Saturation field of competing exchange on the dice lattice with the diagonals of its squares, J = (−1, 1, 0.6)

Spins 1/2 sit on the infinite dice lattice with the diagonals of its squares. Its 2D cell has three sites (A, B1, B2), and B1(1,0) is B1 shifted by (1,0) cells. Each cell's twelve bonds form three symmetry classes:
class 1, J₁ = −1: A–B1, A–B1(1,0), A–B1(0,1), A–B2, A–B2(0,1), A–B2(−1,1) (making a connected net)
class 2, J₂ = 1: B1–B2, B1–B2(−1,0), B1–B2(−1,1) (diagonals, making a connected net)
class 3, J₃ = 0.6: A–A(1,0), A–A(0,1), A–A(1,−1) (diagonals, making a connected net)
H = Σ J Sᵢ·Sⱼ − h Σ Sᶻᵢ counts each bond once, with ħ = 1. Bound h*, the least h at which the fully polarized state is a ground state.

Bounds are rounded outwards (lower ones down, upper ones up), and a tiny safety margin can shift even round values. Gaps come from the printed bounds.

Let p₁, p₂, p₃ average the singlet projector Π = 1/4 − S·S by class, and n average ν = 1/2 − Sᶻ. A cell's energy exceeds the polarized state's by 6p₁ − 3p₂ − 1.8 p₃ + 3hn. Since 0 ≤ Πᵢⱼ ≤ νᵢ + νⱼ, and the antiferromagnetic couplings sum to 3.6 at A and 3 at B1, h* ≤ 3.6.

Give a magnon, or one flipped spin, the amplitudes u = 0, −1, 1 on A, B1, B2 in every cell. A bond's Π is then (Δu)²/2, and by class Σ(Δu)² is 6 × 1² = 6, 3 × 2² = 12 and 0. So h* ≥ (−6 + 12)/(2 × 2) = 3/2 = 1.5.

A search for compact bound states of two, three or four magnons found none that beats one magnon.

Spread the coefficients of 6p₁ − 3p₂ − 1.8 p₃ + 3hn over a cluster to make an operator W, perhaps with added terms whose weights cancel over equivalent places. If W ≥ 0, then summing its symmetry copies shows that no state lies below the polarized one, so h* ≤ h. Here are two of 36 clusters tried with tuned weights, each the best trade-off of bound and simplicity in its size range:
I, A with five of its twelve neighbours: A, B1, A(−1,0), A(0,−1), B2, B2(−1,1)
II, a class-1 bond with six of its twelve neighbours: A, B1, A(−1,0), A(0,−1), B2, B2(−1,1), B1(1,0), B1(0,1)
The table has the best h at which a search by Newton's method certified each, to 0.001, with the number of free weights in brackets.
cluster | sites | equal weights | tuned weights | added pair terms | added three-site terms | gap relative to 1.500 | seconds
I | 6 | 1.917 | 1.634 (6) | 1.585 (14) | 1.567 (32) | 4.5% | 1
II | 8 | 1.816 | 1.509 (9) | 1.501 (27) | 1.501 (83) | 0.067% | 2

At h = 1.51, number the sites of II from 1 to 8 and share out these weights evenly:
Π, class 1, total 6: 1.19 over 1–2; 1.77 over 1–5, 1–6; 0.63 over 1–7, 1–8; 1.29 over 2–3, 2–4; 1.12 over 3–6, 4–5
Π, class 2, total −3: −1.91 over 2–5, 2–6; −1.09 over 5–7, 6–8
Π, class 3, total −1.8: −1.29 over 1–3, 1–4; −0.51 over 3–4
ν, A sites, total 1.51: 0.31 over 1; 1.2 over 3, 4
ν, B sites, total 3.02: 0.76 over 2; 1.54 over 5, 6; 0.72 over 7, 8
With 1 to 6 flipped spins, W's lowest levels are 0.0010, 0.00028, 0.00034, 0.28, 0.89, 1.9, and no other sector of flipped spins goes below the least of them. Interval Cholesky factorization proves W ≥ 0.00028 outside the polarized state, where it vanishes, so h* ≤ 1.51. The table's 1.509 comes from a separate certificate at that h, with the weights tuned to seven decimals.

The best upper bound is the table's entry for II with added pair terms, whose certificate isn't printed. So 1.500 ≤ h* ≤ 1.501. The two sides are only 0.001 apart.